Lower bounds from spin-reflection positivity for a 15-site piece of the square lattice in the attractive Hubbard model

The sites, with one orbital each, lie on a square grid:

 1   2   3
 4   5   6   7   8
 9  10  11  12  13
    14  15

The 21 nearest-neighbour bonds are 1–2–3, 4–5–6–7–8, 9–10–11–12–13, 14–15, 1–4, 2–5, 3–6, 4–9, 5–10, 6–11, 7–12, 8–13, 10–14 and 11–15. The Hamiltonian is H = −t Σ hᵢⱼ + U Σ nᵢ↑nᵢ↓, where hᵢⱼ = Σσ (c†ᵢσ cⱼσ + h.c.) hops along a bond. Here t = 1 and U = −4, so energies are in units of t.

E(N) is the lowest energy of this finite lattice model with N electrons. We certify E(6) and its even neighbours.

Bounds are rounded outwards (lower ones down, upper ones up), unless marked ≈. Differences and percentages come from the printed numbers.

Every multiplet of 6 electrons has a state with three of each spin. Its amplitudes form a 455×455 matrix W, indexed by the up and down occupations a and b. H acts as L(W) = TW + WT + D∘W, where T is the one-body operator for three spinless fermions, ∘ multiplies entries and D(a, b) = −4a·b. So D is minus a Gram matrix.

Replacing a Hermitian W by |W| can't raise that term and changes no other, so some lowest state has W₀ ⪰ 0 (Lieb). If W ≻ 0 and L(W) ⪰ eW, then E(6) tr(W₀W) = tr(W₀L(W)) ≥ e tr(W₀W). This matrix form of Barta's bound needs only 455×455 factorizations for 207,025 amplitudes. The one-electron levels are ±3.112, ±2.239, ±1.867, ±1.367, ±0.800, ±0.502, ±0.242 and 0. W = 1 has L(W) = 2T − 12, so the lowest three give e ≈ 2×(−7.218) − 12 = −26.436. The best determinant found gives −17.50471 and a converged Lanczos vector −19.06823. Errors below are measured from the latter, as shares of the correlation energy between the two, 1.56352.

The matrix exp(−βT) is a number-projected BCS state, and multiplying its entries by exp(−gD), a Gutzwiller factor, keeps it positive. With tr W² = 1 and δ = 10⁻⁷ added to the diagonal, the largest e and the Rayleigh quotient bracket E(6) (a dash is below −100):

β | g = 0 | g = 0.05 | g = 0.1 | g = 0.2 | g = 0.3
0.3 | [−21.2, −17.4] | [−21.7, −16.9] | [−22.3, −16.4] | [−23.3, −15.2] | [−24.1, −14.3]
0.5 | [−46, −18.27] | [−20.3, −18.20] | [−20.8, −17.8] | [−21.9, −16.7] | [−22.9, −15.5]
0.7 | [–, −18.29] | [−31, −18.58] | [−19.88, −18.53] | [−21.0, −17.6] | [−22.1, −16.3]
1.5 | [–, −17.5] | [−52, −18.27] | [−28.6, −18.73] | [−21.1, −18.75] | [−20.9, −17.7]
3 | [–, −17.1] | [−64, −17.8] | [−40, −18.39] | [−31, −18.70] | [−27.8, −18.0]
10 | [–, −17.0] | [–, −17.7] | [–, −18.24] | [–, −18.59] | [–, −18.0]

The best lower bound here, at β = 0.7 and g = 0.1, errs by 52%, and the best upper bound, at β = 1.5 and g = 0.2, by 20%. Lanczos vectors grown from W = 1 needn't be positive, so δ is tuned for their lower bounds.

steps | least eigenvalue of W | δ | E(6) ≥ | error | E(6) ≤ | error
4 | −0.02 | 0.1 | −21.99 | 187% | −18.038 | 66%
8 | −0.006 | 0.03 | −21.02 | 125% | −18.925 | 9.2%
12 | −0.002 | 0.03 | −21.61 | 163% | −19.047 | 1.4%
16 | −2×10⁻⁴ | 0.003 | −20.15 | 69% | −19.0651 | 0.20%
24 | 2×10⁻⁵ | 3×10⁻⁴ | −19.22 | 9.7% | −19.06817 | 0.0038%
32 | 3×10⁻⁵ | 3×10⁻⁵ | −19.099 | 2.0% | −19.06822 | 0.00064%

After 104 Lanczos steps, W's eigenvalues begin 0.731, 0.272, 0.220, 0.208 and 0.203. With δ = 10⁻⁹ it proves −19.06824 ≤ E(6) ≤ −19.06823, in 1.8 s. Other sectors go the same way.

N | size of W | free electrons | E(N) ≥ | E(N) ≤ | E(N) − E(N − 2)
2 | 15 | −6.224 | −7.1605 | −7.1604 | –
4 | 105 | −10.702 | −13.3149 | −13.3148 | [−6.1545, −6.1543]
6 | 455 | −14.436 | −19.0683 | −19.0682 | [−5.7535, −5.7533]
8 | 1365 | −17.170 | −24.3444 | −24.3443 | [−5.2762, −5.2760]

So at N = 6 the next pair costs 0.4771 to 0.4775 more than the last, against 1.000 for free electrons.